A sum of squares for the Ising model in a tilted field on two triangles that share a side

Each site has a spin ½ with Pauli matrices X, Y, Z, and a string is a product of these. Enclose the lowest eigenvalue E₀ of
  (a) H = Z₁Z₂ + Z₁Z₃ − 2Z₂Z₃ + Z₂Z₄ + Z₃Z₄ − 5X₁ − 5X₂ − 5X₃ − 5X₄ − Z₁ − 2Z₂ − 2Z₃ − Z₄
  (b) H = −2Z₁Z₂ − 2Z₁Z₃ − 3Z₂Z₃ − 2Z₂Z₄ − 2Z₃Z₄ − X₁ − 2X₂ − 2X₃ − X₄ − Z₁ − Z₂ − Z₃ − Z₄

Bounds are rounded outwards (lower ones down, upper ones up). Unless stated otherwise, percentages come from the rounded numbers as printed.

(a) Giving each term its own lowest eigenvalue, E₀ ≥ −32. The aim is to write the energy as a constant plus squares A†A, whose means cannot be negative. H is unchanged by the site permutations (1 4) and (2 3). Average the ground state over the group that these generate, and write ≃ between operators that then have equal means. Then H ≃ 4Z₁Z₂ − 2Z₂Z₃ − 10X₁ − 10X₂ − 2Z₁ − 4Z₂. In A†A, two strings with real coefficients leave a cross term only if they commute, and a relative factor i reverses that. Take
  A₁ = 7 + Z₁Z₂ + Z₁Z₃ − 6X₁ − Z₁
    A₁² = 88 + 14Z₁Z₂ + 14Z₁Z₃ − 84X₁ − 14Z₁ + 2Z₂Z₃ − 2Z₂ − 2Z₃ ≃ 88 + 28Z₁Z₂ − 84X₁ − 14Z₁ + 2Z₂Z₃ − 4Z₂
  A₂ = 10 − 2Z₂Z₃ + Z₂Z₄ − 9X₂ − 4Z₂
    A₂² = 202 − 40Z₂Z₃ + 20Z₂Z₄ − 180X₂ − 80Z₂ − 4Z₃Z₄ + 16Z₃ − 8Z₄ ≃ 202 − 40Z₂Z₃ + 16Z₁Z₂ − 180X₂ − 64Z₂ − 8Z₁
Let W = 2A₁² + A₂², and compare it with the energy term by term:
operator | coefficient in W | in 18H
Z₁Z₂ | 2·28 + 16 = 72 | 72
Z₂Z₃ | 2·2 − 40 = −36 | −36
X₁ | 2·(−84) = −168 | −180
X₂ | −180 | −180
Z₁ | 2·(−14) − 8 = −36 | −36
Z₂ | 2·(−4) − 64 = −72 | −72
1 | 2·88 + 202 = 378 | 0
So 18H ≃ W − 378 − 12X₁. As ⟨W⟩ ≥ 0 and no string's mean exceeds 1 in size, E₀ ≥ (−378 − 12)/18 = −65/3 ≥ −21.6667.

For an upper bound, take these blocks side by side (unnormalized, with Z = 1 on ↑):
  5|↑↑↑⟩ + 3|↑↑↓⟩ + 3|↑↓↑⟩ + 3|↑↓↓⟩ + 6|↓↑↑⟩ + 3|↓↑↓⟩ + 3|↓↓↑⟩ + 2|↓↓↓⟩ on sites 1, 2 and 3, with ⟨X₁⟩ = 54/55, ⟨Z₁⟩ = −3/55, ⟨X₂⟩ = ⟨X₃⟩ = 48/55, ⟨Z₂⟩ = ⟨Z₃⟩ = 24/55, ⟨Z₁Z₂⟩ = ⟨Z₁Z₃⟩ = −8/55, ⟨Z₂Z₃⟩ = 19/55
  |↑⟩ + |↓⟩ on site 4, with ⟨X₄⟩ = 1, ⟨Z₄⟩ = 0
A term's mean is the product of its parts' means in the blocks. This gives ⟨H⟩ = −8/55 − 8/55 − 2·(19/55) − 5·(54/55) − 5·(48/55) − 5·(48/55) − 5 + 3/55 − 2·(24/55) − 2·(24/55) = −1172/55 ≤ −21.3090.

Hence −21.6667 ≤ E₀ ≤ −21.3090, a gap of 1.7% of the trial energy's depth below the spectrum's mean (at 0). Numerically (uncertified) E₀ ≈ −21.4471, so the lower bound has 61% of the slack. Of the unrounded lower bound's slack in the ground state, in shares rounded to add up, the squares in turn hold 53%, 44%, and the leftover terms 3%.

(b) Term by term, E₀ ≥ −21. Average as before. Then H ≃ −8Z₁Z₂ − 3Z₂Z₃ − 2X₁ − 4X₂ − 2Z₁ − 2Z₂. Take
  A₁ = 6 − 4Z₁Z₃ − Z₂Z₃ − 2X₃ − Z₃ + iY₁
    A₁†A₁ = 59 − 48Z₁Z₃ − 12Z₂Z₃ − 24X₃ − 12Z₃ + 8Z₁Z₂ + 8Z₁ − 8X₁Z₃ + 2Z₂ ≃ 59 − 40Z₁Z₂ − 12Z₂Z₃ − 24X₂ − 10Z₂ + 8Z₁ − 8X₁Z₂
  A₂ = 5 − 3X₄ − 5Z₄ − 2iZ₃Y₄
    A₂†A₂ = 63 − 30X₄ − 50Z₄ − 12Z₃Z₄ + 20Z₃X₄ ≃ 63 − 30X₁ − 50Z₁ − 12Z₁Z₂ + 20X₁Z₂
Let W = 5A₁†A₁ + 2A₂†A₂:
operator | in W | in 30H
Z₁Z₂ | 5·(−40) + 2·(−12) = −224 | −240
Z₂Z₃ | 5·(−12) = −60 | −90
X₁ | 2·(−30) = −60 | −60
X₂ | 5·(−24) = −120 | −120
Z₁ | 5·8 + 2·(−50) = −60 | −60
Z₂ | 5·(−10) = −50 | −60
X₁Z₂ | 5·(−8) + 2·20 = 0 | 0
1 | 5·59 + 2·63 = 421 | 0
So 30H ≃ W − 421 − 16Z₁Z₂ − 30Z₂Z₃ − 10Z₂. Thus E₀ ≥ (−421 − 16 − 30 − 10)/30 = −159/10 = −15.9.

For an upper bound, take these blocks side by side:
  7|↑⟩ + |↓⟩ on site 1, with ⟨X₁⟩ = 7/25, ⟨Z₁⟩ = 24/25
  7|↑↑⟩ + |↑↓⟩ + |↓↑⟩ on sites 2 and 3, with ⟨X₂⟩ = ⟨X₃⟩ = 14/51, ⟨Z₂⟩ = ⟨Z₃⟩ = 49/51, ⟨Z₂Z₃⟩ = 47/51
  7|↑⟩ + |↓⟩ on site 4, with ⟨X₄⟩ = 7/25, ⟨Z₄⟩ = 24/25
This gives ⟨H⟩ = −2·(24/25)·(49/51) − 2·(24/25)·(49/51) − 3·(47/51) − 2·(49/51)·(24/25) − 2·(49/51)·(24/25) − 7/25 − 2·(14/51) − 2·(14/51) − 7/25 − 24/25 − 49/51 − 49/51 − 24/25 = −3989/255 ≤ −15.6431.

Hence −15.9 ≤ E₀ ≤ −15.6431, a gap of 1.6% of the trial energy's depth below the spectrum's mean (at 0). Numerically E₀ ≈ −15.7023, so the lower bound has 77% of the slack. The squares hold 34%, 15%, and the leftover terms 51%.